Local energies of the spin-1 Ising J₁–J₂ chain with a field along x and a field along z

Each site n ∈ ℤ has a spin Sₙ of length 1 (ħ = 1), and

H = Σₙ [SᶻₙSᶻₙ₊₁ + 0.5 SᶻₙSᶻₙ₊₂ − 2 Sˣₙ − Sᶻₙ].

Bound the ground-state energy per site, e, by Barta's inequality with Jastrow functions.

Bounds are rounded outwards (lower ones down, upper ones and ⟨H⟩ up), but a fraction's decimal after ≈ is rounded to the nearest. Gaps come from the printed bounds.

No off-diagonal element in the z basis is positive. The ground state is then nonnegative, so for any ψ > 0, e is an average of the local energy Hψ/ψ per site over configurations, and at least its minimum. For spins of length s and z component m, put ψ = φ Π √binomial(2s, s + m). A step from m to m ± 1 then contributes s ∓ m in place of a square root. In patterns, +, 0 and − are m = 1, 0 and −1.

For φ = 1 the local energy is −1.5 on the repeated pattern +, −2 on 0, 0.5 on −, −2.25 on +0, −2.5 on +−, −17/6 on ++− and −7/3 on +00, and a search of all patterns finds nothing lower than −17/6 ≈ −2.8333.

For φ = Πₙ u^(Sᶻₙ) v^((Sᶻₙ)²), lowering Sᶻₙ multiplies φ by u⁻¹ v^(−2Sᶻₙ + 1) (with the values before the move).

pattern | local energy | at u = 7/6, v = 6/5
+ | 0.5 − 2u⁻¹v⁻¹ | −0.9286
0 | −u⁻¹v − uv | −2.4286
− | 2.5 − 2uv⁻¹ | 0.5556
+0 | −0.25 − u⁻¹v⁻¹ − 0.5(u⁻¹v + uv) | −2.1786
++− | −5/6 − (4/3)u⁻¹v⁻¹ − (2/3)uv⁻¹ | −2.4339
+0− | −0.5 − (2/3)(u⁻¹v⁻¹ + uv⁻¹) − (1/3)(u⁻¹v + uv) | −2.4339

Each piece of the local energy depends on at most three consecutive spins, so a configuration is a path through overlapping words, and the lowest is a cycle. The table shows a few, including the lowest from a search of them all, the pattern ++−, so e ≥ −460/189 ≈ −2.4339.

For φ = Πₙ u^(Sᶻₙ) v^((Sᶻₙ)²) w^(SᶻₙSᶻₙ₊₁), lowering Sᶻₙ multiplies φ by u⁻¹ v^(−2Sᶻₙ + 1) w^(−Sᶻₙ₋₁ − Sᶻₙ₊₁).

pattern | local energy | at u = 5/4, v = 9/8, w = 3/4
+ | 0.5 − 2u⁻¹v⁻¹w⁻² | −2.0284
0 | −u⁻¹v − uv | −2.3063
− | 2.5 − 2uv⁻¹w⁻² | −1.4506
+0 | −0.25 − u⁻¹v⁻¹ − 0.5(u⁻¹vw⁻² + uvw²) | −2.1566
++00 | −0.25 − u⁻¹v⁻¹w⁻¹ − 0.5(u⁻¹vw⁻¹ + uvw) | −2.3255
++0− | −0.5 − 0.5(u⁻¹v⁻¹w⁻¹ + u⁻¹v⁻¹ + uv⁻¹w) − 0.25(u⁻¹v + uv) | −2.3229
++−− | −0.5 − u⁻¹v⁻¹ − uv⁻¹ | −2.3222
++0−0 | −0.2 − 0.8u⁻¹v⁻¹w⁻¹ − 0.4(u⁻¹v + uv⁻¹ + uv) | −2.3255

With words of three spins, the search finds no cycle below the pattern ++00, so e ≥ −2.3255.

For φ = Πₙ u^(Sᶻₙ) v^((Sᶻₙ)²) w^(SᶻₙSᶻₙ₊₁) t^(SᶻₙSᶻₙ₊₂), lowering Sᶻₙ multiplies φ by u⁻¹ v^(−2Sᶻₙ + 1) w^(−Sᶻₙ₋₁ − Sᶻₙ₊₁) t^(−Sᶻₙ₋₂ − Sᶻₙ₊₂).

pattern | local energy | at u = 4/3, v = 16/15, w = 9/11, t = 9/10
+ | 0.5 − 2u⁻¹v⁻¹w⁻²t⁻² | −2.0934
0 | −u⁻¹v − uv | −2.2222
− | 2.5 − 2uv⁻¹w⁻²t⁻² | −2.1106
+0 | −0.25 − u⁻¹v⁻¹t⁻² − 0.5(u⁻¹vw⁻² + uvw²) | −2.1916
++− | −5/6 − (4/3)u⁻¹v⁻¹ − (2/3)uv⁻¹w²t² | −2.2227
+00 | −1/3 − (2/3)(u⁻¹v⁻¹ + u⁻¹vw⁻¹t⁻¹ + uvwt) | −2.22454
+00+− | −0.5 − 0.8u⁻¹v⁻¹wt⁻¹ − 0.4(u⁻¹vw⁻¹ + uv⁻¹w² + uvw) | −2.2026

With words of five spins, the search finds no cycle below the pattern +00, so e ≥ −2.2246.

A matrix-product state of bond dimension 32 gives e ≤ −2.15966. Each row below optimizes one factor for every product of z components of its type. The factors printed above were simplified, so a row of the same type can do better. A gap is the distance to −2.15966 as a fraction of |e| ≈ 2.15966.

products | factors | e ≥ | gap | some lowest patterns | ⟨H⟩ in ψ | time
one site | 2 | −2.432 | 13% | 0, ++−, +0− | −2.065 | 0.01 s
pairs, distance ≤ 1 | 3 | −2.319 | 7.4% | 0, ++0−, ++−0 | −2.121 | 0.02 s
pairs, distance ≤ 2 | 4 | −2.219 | 2.7% | 0, −, ++− | −2.1569 | 0.03 s
pairs, distance ≤ 3 | 5 | −2.175 | 0.71% | −, ++0−, ++−0 | −2.15946 | 0.04 s
pairs, distance ≤ 4 | 6 | −2.174 | 0.66% | ++−, +0+−, +00000 | not computed | 0.2 s
degree ≤ 4, distance ≤ 2 | 14 | −2.201 | 1.9% | +, 0, +0 | −2.1581 | 0.1 s
degree ≤ 4, distance ≤ 3 | 27 | −2.1645 | 0.22% | 0, ++00+0−, ++−0+00 | −2.15964 | 0.8 s

So local energies and that state give −2.1645 ≤ e ≤ −2.15966. The lower bound comes from the optimized factors of the row “degree ≤ 4, distance ≤ 3”, by a separate certificate that is not printed. For comparison, locally translation-invariant density matrices on four spins give e ≥ −2.1645 (0.2 s).